Closed-form bounds for a 15-site piece of the square lattice in the Hubbard model

The sites, with one orbital each, lie on a square grid:

 1   2       3   4
 5   6   7   8   9  10  11
        12  13      14  15

The 18 nearest-neighbour bonds are 1–2, 3–4, 5–6–…–11, 12–13, 14–15, 1–5, 2–6, 3–8, 4–9, 7–12, 8–13, 10–14 and 11–15. The Hamiltonian is H = −t Σ hᵢⱼ + U Σ nᵢ↑nᵢ↓, where hᵢⱼ = Σσ (c†ᵢσ cⱼσ + h.c.) hops along a bond. Here t = 1 and U = 1, so energies are in units of t.

We bracket E₀, the lowest energy of this finite lattice model with 15 electrons, from the bond graph and its spectrum. Working figures are rounded, while bounds come from interval arithmetic.

Bounds are rounded outwards (lower ones down, upper ones up), and working figures to the nearest. Gaps and percentages come from the printed bounds, and a percentage after “at least” is rounded down.

The graph is bipartite, with the eight sites 2, 3, 5, 7, 9, 11, 13 and 14 on one sublattice and seven on the other, so by Lieb's theorem the ground state has spin 1/2. Its adjacency matrix A has three zero eigenvalues, and the others are ±x, where y = x² solves y⁶ − 18y⁵ + 117y⁴ − 332y³ + 383y² − 124y + 12 = 0. So x = 2.63696, 2.18890, 1.95463, 1.41421, 0.47523 and 0.45685. Dropping the repulsion gives E₀ ≥ −2Σx ≥ −18.254.

At half filling the repulsion equals 0.5Σ(nᵢ − 1)². Give each site all of its repulsion and half of each hop. Its d neighbours act as one orbital with hopping √d/2, so that star's lowest energy is 0.25 − √(0.0625 + d). With 10 of degree 2, four of degree 3 and one of degree 4, E₀ ≥ −10×1.1862 − 4×1.5000 − 1.7656 = −19.6276, which is below −2Σx.

Langer and Mattis's bound splits H − 3.75 by spin, into two copies of Tσ + 0.25Σsᵢ(nᵢσ − ½), where Tσ is one spin's hopping and sᵢ = 2nᵢ,−σ − 1 = ±1 is conserved. With s the diagonal matrix of those signs, each is at least −½tr√(A² + 0.0625 − 0.25(As + sA)). Changing sign on one sublattice reverses only the last term, so by concavity it can be dropped:
E₀ ≥ 3.75 − tr√(A² + 0.0625) ≈ 3.75 − 2(2.6488 + 2.2031 + 1.9706 + 1.4361 + 0.5370 + 0.5208) − 3×0.25 = −15.6328, and the certified bound is E₀ ≥ −15.633.

For upper bounds, let the two spins fill the negative levels of −A with opposite staggered potentials ±Δ. At Δ = 0.2, with ω = √(x² + Δ²), each eigenvalue ±x contributes −x²/ω to the hopping energy and Δ/ω to the total staggered moment.

x | eigenvalues | ω | x²/ω | Δ/ω
2.63696 | 2 | 2.6445 | 2.6294 | 0.0756
2.18890 | 2 | 2.1980 | 2.1798 | 0.0910
1.95463 | 2 | 1.9648 | 1.9445 | 0.1018
1.41421 | 2 | 1.4283 | 1.4003 | 0.1400
0.47523 | 2 | 0.5156 | 0.4380 | 0.3879
0.45685 | 2 | 0.4987 | 0.4185 | 0.4010
0.00000 | 3 | 0.2000 | 0.0000 | 1.0000

The hopping energy is −18.0210, and the moment per site is m = 0.35964. Each site's double occupancy is (1 − mᵢ²)/4, and uneven moments only lower the total, so this spin-density wave's repulsion is at most 3.75(1 − m²) ≈ 3.2650, and E₀ ≤ −14.756. A self-consistent unrestricted determinant reaches −14.872, with |n↑ − n↓| = 0.55 (2, 5, 11, 14), 0.39 (4, 12), 0.37 (8), 0.12 (1, 15), 0.11 (3, 13) and 0.06 (6, 7, 9, 10) on the sites in brackets.

A product of singlets puts the two-electron ground state on 1–5, 3–8, 4–9, 6–7, 10–14, 11–15 and 12–13 (0.5 − √4.25 = −1.56155 each), and leaves one electron on site 2. The other 11 bonds average to zero, so E₀ ≤ −10.930.

With the unrestricted determinant, −15.633 ≤ E₀ ≤ −14.872, a gap of 5.1% of that state's binding energy from separate sites. A matrix-product state of bond dimension 200 reaches −15.101, so at least 30% of that gap is on the upper side. Redoing the closed-form constructions at other U gives:

U | E₀ ≥ | ≤ spin-density wave | ≤ product of singlets | gap to the best of these
0.5 | −16.852 | −16.472 | −12.358 | 2.3%
2 | −13.628 | −11.758 | −8.652 | 16%
4 | −10.722 | −7.782 | −5.798 | 38%
8 | −7.256 | −4.325 | −3.304 | 68%
16 | −4.200 | −2.227 | −1.723 | 89%